Interstitial ordering on the honeycomb lattice, with V₁, V₂ and V₄

The infinite honeycomb lattice consists of the integer points (x, y) with x − y not divisible by 3, with metric R² = x² + xy + y². Each site has an occupation n = 0 or 1, and H = Σ V nᵢnⱼ, counting each pair once, with couplings labelled by symmetry class. The particles model guest atoms in one gallery of prismatic sites, ignoring any lower symmetry of the host.

class | R² | example | pairs per site
1 | 1 | (1,0) to (0,1) | 3/2
2 | 3 | (2,0) to (0,1) | 3
4 | 7 | (−2,0) to (0,1) | 3

Bound the least energy per site E₀ at each filling θ from 0 to 1/2, for (V₁, V₂, V₄) = (4, 2, 1), (−10, 3, 1), (−8, 4, 3), (4, 1, −1), (3, 2, −1), (−6, 1, 1), (12, 5, −4) and (−5, 3, 1).

With spatial averages θ = ⟨n⟩ and P = ⟨nᵢnⱼ⟩, the energy per site is E = (3/2)V₁P₁ + 3V₂P₂ + 3V₄P₄. An inequality that holds in every state of a small cluster can be averaged over all the cluster's symmetry images. That makes it a linear constraint on these moments in any configuration, periodic or not. Below, a, b, c, … are the values on a cluster's sites, in order, and brackets give the classes of their pairs. Coexisting domains of two structures attain the chord between their points (θ, E). Kanamori's method proves a chord to be E₀ by writing E minus the chord as a sum of nonnegative terms.

For (4, 2, 1), E = 6P₁ + 6P₂ + 3P₄. A search of periodic cells suggests these structures, with moments (θ, P₁, P₂, P₄):
I: the empty lattice; (0, 0, 0, 0); E = 0
II: particles only at (0,1), (2,1), with periods (2,2), (−2,4) (8-site 2×2 cell); (1/4, 0, 0, 0); E = 0
III: particles only where x + y ≡ 0 mod 2 (4-site cell); (1/2, 1/6, 1/6, 1/6); E = 5/2

Chord I–II is exact, as E = 6P₁ + 6P₂ + 3P₄ ≥ 0.
On the 4-site cluster a (0,−1), b (1,0), c (2,0), d (−1,1) [bc in class 1; ab, ad, bd in 2; ac, cd in 4], the integer N = a+b+c+d has ⟨N⟩ = 4θ and ⟨N²⟩ = 4θ + 2P₁ + 6P₂ + 4P₄, so (N−1)(N−2) ≥ 0 gives L₁ = 1 − 4θ + P₁ + 3P₂ + 2P₄ ≥ 0.
On the parallelogram a (1,0), b (2,0), c (−1,1), d (0,1) [ab, ad, cd in 1; ac, bd in 2; bc in 4], N = a+b+c+d has ⟨N⟩ = 4θ and ⟨N²⟩ = 4θ + 6P₁ + 4P₂ + 2P₄, so (N−1)(N−2) ≥ 0 gives L₂ = 1 − 4θ + 3P₁ + 2P₂ + P₄ ≥ 0.
On the centred triangle a (1,−1), b (1,0), c (2,0), d (0,1) [ab, bc, bd in 1; ac, ad, cd in 2], N = a+b+c+d has ⟨N⟩ = 4θ and ⟨N²⟩ = 4θ + 6P₁ + 6P₂, so (N−1)(N−2) ≥ 0 gives L₃ = 1 − 4θ + 3P₁ + 3P₂ ≥ 0.
Chord II–III is exact, as E − (10θ − 5/2) = (3/4)L₁ + (3/2)L₂ + (1/4)L₃ ≥ 0.

So at chemical potential μ the ground state has θ = 1/4 for 0 < μ < 10. A linear program at fixed θ also bounds E₀, starting from the range that the one-site moment leaves each term alone (Fréchet's inequalities). The table gives its bound at the θ of II and III as larger clusters are admitted, and the worst gap there, relative to the 5/4 by which III beats a random arrangement with the same θ, which has E = 15/4.

θ | 1/4 | 1/2 | gap
each term alone (Fréchet) | 0 | 0 | 200%
plus L on ≤ 4 sites | 0 | 5/2 | 0

For (−10, 3, 1), E = −15P₁ + 9P₂ + 3P₄. The candidates are:
I: θ = 0, E = 0
IV: particles only at (0,−1), (1,−1), (−1,0), (1,0), (−1,1), (0,1), with periods (3,3), (−3,6) (18-site 3×3 cell); (1/3, 2/9, 1/9, 0); E = −7/3
V: particles only where 4x − y ≡ 1, 2, 5, 7, 10, 11 mod 21 (14-site √7×√7 cell); (3/7, 2/7, 1/7, 1/14); E = −39/14
VI: vacancies only where 4x − y ≡ 1, 2, 5, 7, 10, 11 mod 21 (14-site √7×√7 cell); (4/7, 3/7, 2/7, 3/14); E = −45/14

On (1,0), (2,0), (0,1) [ab, ac in 1; bc in 2], (b+c−a)(b+c−a−1) ≥ 0 gives L₄ = θ − 2P₁ + P₂ ≥ 0.
On the sites of L₃, N = a−b+c+d has ⟨N⟩ = 2θ and ⟨N²⟩ = 4θ − 6P₁ + 6P₂, so N(N−1) ≥ 0 gives L₅ = θ − 3P₁ + 3P₂ ≥ 0.
Chord I–IV is exact, as E + 7θ = 6L₄ + L₅ + 3P₄ ≥ 0.
On the parallelogram a (1,−1), b (−1,0), c (2,1), d (0,2) [ab, cd in 2; ac, ad, bd in 4; bc in a further class 7, with R² = 13], N = a+b+c+d has ⟨N⟩ = 4θ and ⟨N²⟩ = 4θ + 4P₂ + 6P₄ + 2P₇, so (N−1)(N−2) ≥ 0 gives 1 − 4θ + 2P₂ + 3P₄ + P₇ ≥ 0. On a (3,−2), b (0,−1), c (−1,0), d (2,1), e (1,2) [bc, de in 1; ab, ad in 4; ac, ae, bd, ce in a further class 6, with R² = 12; be, cd in 7], N = a+b−c+d−e has ⟨N⟩ = θ and ⟨N²⟩ = 5θ − 4P₁ + 4P₄ − 4P₇, so N(N−1) ≥ 0 gives θ − P₁ + P₄ − P₇ ≥ 0. Adding these two cancels P₇ and leaves L₆ = 1 − 3θ − P₁ + 2P₂ + 4P₄ ≥ 0.
Chord IV–V is exact, as E − (−(19/4)θ − 3/4) = (27/4)L₄ + (1/4)L₅ + (3/4)L₆ ≥ 0.
On (1,0), (3,1), (0,2) [ac in 2; ab, bc in 4], (a+b+c−1)(a+b+c−2) ≥ 0 gives L₇ = 1 − 3θ + P₂ + 2P₄ ≥ 0.
Chord V–VI is exact, as E − (−3θ − 3/2) = (15/2)L₄ + (3/2)L₇ ≥ 0.
So θ = 1/3 for −7 < μ < −19/4 and θ = 3/7 for −19/4 < μ < −3. At θ = 3/7 the linear program's bound, with Fréchet's inequalities always kept, drops from −39/14 to −15/4 without L₄. No other single L matters there.

For (−8, 4, 3), E = −12P₁ + 12P₂ + 9P₄. The candidates are:
I: θ = 0, E = 0
IV: θ = 1/3, E = −4/3
V: θ = 3/7, E = −15/14
VII: particles only where y ≡ 0, 1 mod 4 (8-site cell); (1/2, 1/3, 1/6, 1/6); E = −1/2

Chord I–IV is exact, as E + 4θ = 4L₅ + 9P₄ ≥ 0.
Chord IV–V is exact, as E − ((11/4)θ − 9/4) = (9/4)L₄ + (7/4)L₅ + (9/4)L₆ ≥ 0.
Chord V–VII is exact, as E − (8θ − 9/2) = (9/2)L₄ + L₅ + (9/2)L₇ ≥ 0.
So θ = 1/3 for −4 < μ < 11/4 and θ = 3/7 for 11/4 < μ < 8. At θ = 1/2 the linear program's bound drops from −1/2 to −5/4 without L₄, −3/5 without L₅ and −7/8 without L₇. No other single L matters there.

For (4, 1, −1), E = 6P₁ + 3P₂ − 3P₄. The candidates are:
I: θ = 0, E = 0
VIII: particles only where 4x − y ≡ 1, 8 mod 18 (12-site cell); (1/6, 0, 0, 1/12); E = −1/4
IX: particles only where x − y ≡ 1, 5 mod 9 (6-site cell); (1/3, 0, 1/9, 2/9); E = −1/3
X: particles only where 4x − y ≡ 1, 2, 4, 8, 11, 14, 16 mod 21 (14-site √7×√7 cell); (1/2, 1/7, 3/14, 5/14); E = 3/7

On the sites of L₇, (a−b+c)(a−b+c−1) ≥ 0 gives L₈ = θ + P₂ − 2P₄ ≥ 0.
Chord I–VIII is exact, as E + (3/2)θ = (3/2)L₈ + 6P₁ + (3/2)P₂ ≥ 0.
On a (0,−1), b (1,−1), c (−1,0), d (1,0), e (2,0), f (−1,1), g (0,1), k (0,2), add these lines, whose means follow the arrows:
  6(e + k) − 2(a + b + c + d + f + g) → 0
  8ac + 5(ab + cf) + 2(bd + dg + fg) → 24P₁
  8(af + bc) + 3(be + fk) + 2(ad + bg + cg + df) → 30P₂
  −6(ae + bk + ck + ef) → −24P₄
  2(ag + bf + cd) − 6ek → 0, in a further class 3, with R² = 4
Over 2⁸ states the least sum is −2, so L₉ = 1 + 12P₁ + 15P₂ − 12P₄ ≥ 0.
Chord VIII–IX is exact, as E − (−(1/2)θ − 1/6) = (1/2)L₈ + (1/6)L₉ + 4P₁ ≥ 0.
On the sites of L₉, add:
  2e + k − 2b − 3f − 4(a + c + d + g) → −18θ
  4fg + 3bd + 2(ab + ac + cf + dg + gk) + de → 18P₁
  3(be + fk) + 2(ad + af + bc + cg) + df − dk − 2eg → 12P₂
  −3(bk + ef) → −6P₄
  2(ag + cd) − bf − 3ek → 0, in class 3
Over 2⁸ states the least sum is −6, so L₁₀ = 1 − 3θ + 3P₁ + 2P₂ − P₄ ≥ 0.
On the sites of L₉, add:
  4k + 3e − 2(d + g) − 3f − 4(a + b + c) → −12θ
  4ac + 3(ab + bd + cf + de) + 2(fg + gk) + dg → 21P₁
  4(af + bc) + be + fk − (df + eg) − 2dk → 6P₂
  −3(ae + bk + ck + ef) → −12P₄
  ag + bf + cd − 3ek → 0, in class 3
Over 2⁸ states the least sum is −6, so L₁₁ = 2 − 4θ + 7P₁ + 2P₂ − 4P₄ ≥ 0.
Chord IX–X is exact, as E − ((32/7)θ − 13/7) = (1/7)L₈ + L₁₀ + (3/7)L₁₁ ≥ 0.
So θ = 1/6 for −3/2 < μ < −1/2 and θ = 1/3 for −1/2 < μ < 32/7. At θ = 1/2 the linear program's bound drops from 3/7 to 25/66 without L₈, 11/28 without L₁₀ and 0 without L₁₁. No other single L matters there.

For (3, 2, −1), E = (9/2)P₁ + 6P₂ − 3P₄. The candidates are:
I: θ = 0, E = 0
VIII: θ = 1/6, E = −1/4
XI: particles only where 4x − y ≡ 1, 11 mod 12 (8-site cell); (1/4, 0, 0, 1/12); E = −1/4
IX: θ = 1/3, E = 0
XII: particles only where 4x − y ≡ 1, 2, 4, 11 mod 12 (8-site cell); (1/2, 1/6, 1/6, 1/3); E = 3/4

Chord I–VIII is exact, as E + (3/2)θ = (3/2)L₈ + (9/2)P₁ + (9/2)P₂ ≥ 0.
Chord VIII–XI is exact, as E + 1/4 = (1/4)L₉ + (3/2)P₁ + (9/4)P₂ ≥ 0.
On a (0,−1), b (1,−1), c (−1,0), d (1,0), e (2,0), f (−1,1), g (0,1), k (−2,2), l (0,2), add:
  −(b + c + d + f) − 2g → −6θ
  ab + ac + bd + cf + de + dg + fg + fk + gl → 9P₁
  2bc + ad + af + be + bg + cg + ck + dl + eg + fl + gk → 12P₂
  −(ae + ak + bl + cl + dk + ef) → −6P₄
Over 2⁹ states the least sum is −2, so L₁₂ = 2 − 6θ + 9P₁ + 12P₂ − 6P₄ ≥ 0.
Chord XI–IX is exact, as E − (3θ − 1) = (1/2)L₁₂ ≥ 0.
Chord IX–XII is exact, as E − ((9/2)θ − 3/2) = (3/2)L₃ + (3/2)L₈ ≥ 0.
So θ = 1/6 for −3/2 < μ < 0, θ = 1/4 for 0 < μ < 3 and θ = 1/3 for 3 < μ < 9/2. At θ = 1/2 the linear program's bound drops from 3/4 to 15/28 without L₃ and 1/2 without L₈. No other single L matters there.

For (−6, 1, 1), E = −9P₁ + 3P₂ + 3P₄. The candidates are:
I: θ = 0, E = 0
IV: θ = 1/3, E = −5/3
XIII: vacancies only at (0,−1), (1,−1), (−1,0), (1,0), (−1,1), (0,1), with periods (3,3), (−3,6) (18-site 3×3 cell); (2/3, 5/9, 4/9, 1/3); E = −8/3

On (0,−1), (1,0), (2,0) [bc in 1; ab in 2; ac in 4], (a−b+c)(a−b+c−1) ≥ 0 gives L₁₃ = θ − P₁ − P₂ + P₄ ≥ 0.
Chord I–IV is exact, as E + 5θ = 4L₄ + L₁₃ + 2P₄ ≥ 0.
On a (1,0), b (2,0), c (0,1), d (2,1), e (3,1), f (0,2), g (1,3), add:
  4d − 2(e + g) → 0
  −2(ab + ac + bd + cf + de) → −10P₁
  3bc + 2af − df − 2dg → 2P₂
  2(ae + bg + cg + ef) → 8P₄
  2eg − (bf + cd) → 0, in class 3
Over 2⁷ states the least sum is −2, so L₁₄ = 1 − 5P₁ + P₂ + 4P₄ ≥ 0.
Chord IV–XIII is exact, as E − (−3θ − 2/3) = (8/3)L₄ + (1/3)L₁₃ + (2/3)L₁₄ ≥ 0.
So θ = 1/3 for −5 < μ < −3. At θ = 1/3 the linear program's bound drops from −5/3 to −7/4 without L₁₃. No other single L matters there.

For (12, 5, −4), E = 18P₁ + 15P₂ − 12P₄. The candidates are:
I: θ = 0, E = 0
VIII: θ = 1/6, E = −1
IX: θ = 1/3, E = −1
XII: θ = 1/2, E = 3/2

Chord I–VIII is exact, as E + 6θ = 6L₈ + 18P₁ + 9P₂ ≥ 0.
Chord VIII–IX is exact, as E + 1 = L₉ + 6P₁ ≥ 0.
Chord IX–XII is exact, as E − (15θ − 6) = 3L₈ + 6L₁₀ ≥ 0.
So θ = 1/6 for −6 < μ < 0 and θ = 1/3 for 0 < μ < 15. At θ = 1/2 the linear program's bound drops from 3/2 to 7/11 without L₈ and 9/7 without L₁₀. No other single L matters there.

For (−5, 3, 1), E = −(15/2)P₁ + 9P₂ + 3P₄. The candidates are:
I: θ = 0, E = 0
XIV: particles only where y ≡ 0 mod 4 (8-site cell); (1/4, 1/12, 0, 0); E = −5/8
XV: particles only at (−2,−4), (6,−4), (−2,−3), (5,−3), (−4,−2), (−3,−2), (5,−2), (6,−2), (0,−1), (1,−1), (−1,0), (1,0), (−1,1), (0,1), (3,2), (4,2), (6,2), (7,2), (2,3), (7,3), (2,4), (6,4), (−3,5), (−2,5), (−4,6), (−2,6), (2,6), (4,6), (2,7), (3,7), with periods (12,0), (0,12) (96-site 4√3×4√3 cell); (5/16, 1/6, 1/16, 0); E = −11/16
V: θ = 3/7, E = −9/14
VII: θ = 1/2, E = −1/2

Chord I–XIV is exact, as E + (5/2)θ = (5/2)L₅ + (3/2)P₂ + 3P₄ ≥ 0.
On a (2,−2), b (0,−1), c (1,−1), d (3,−1), e (−1,0), f (1,0), g (2,0), k (−1,1), l (0,1), m (2,1), o (0,2), add:
  g − (a + c + d + f + l + m + o) → −6θ
  −(be + dg + ek + gm) − 2fg → −6P₁
  2(df + fm) + ad + af + bk + ce + cg + cl + dm + el + fo + gl + mo → 15P₂
  ae + al + bg + cm + co + dl + eo + gk → 8P₄
Over 2¹¹ states the least sum is −2, so L₁₅ = 2 − 6θ − 6P₁ + 15P₂ + 8P₄ ≥ 0.
On the sites of L₁₅, add:
  g − (a + d + f + m + o) → −4θ
  −(ac + bc + be + dg + ek + fg + gm + kl + lo) → −9P₁
  ab + ad + af + bk + ce + df + dm + el + fm + fo + ko + mo → 12P₂
  ae + al + bg + cm + co + dl + eo + gk → 8P₄
Over 2¹¹ states the least sum is −2, so L₁₆ = 2 − 4θ − 9P₁ + 12P₂ + 8P₄ ≥ 0.
Chord XIV–XV is not proved: E − (−θ − 5/13) = (27/13)L₅ + (2/13)L₁₅ + (1/26)L₁₆ + (19/13)P₄ ≥ 0 falls 1/104 short, at moments (4/13, 2/13, 2/39, 0) for which no structure was found.
On a cluster of 13 sites, optimized weights (not listed), checked on all 2¹³ states, give L₁₇ = 56 − 165θ − 100P₁ + 212P₂ + 196P₄ ≥ 0.
Chord XV–V is not proved: E − ((5/13)θ − 372/455) = (4493/2548)L₅ + (1/1820)L₁₅ + (251/1820)L₁₆ + (123/12740)L₁₇ ≥ 0 falls 9/910 short, at moments (12/35, 6/35, 2/35, 1/35) for which no structure was found.
Chord V–VII is exact, as E − (2θ − 3/2) = (5/2)L₅ + (3/2)L₇ ≥ 0.
At θ = 1/2 the linear program's bound drops from −1/2 to −3/4 without L₅ and −5/8 without L₇. No other single L matters there.

The searches whose results were kept took 2 s.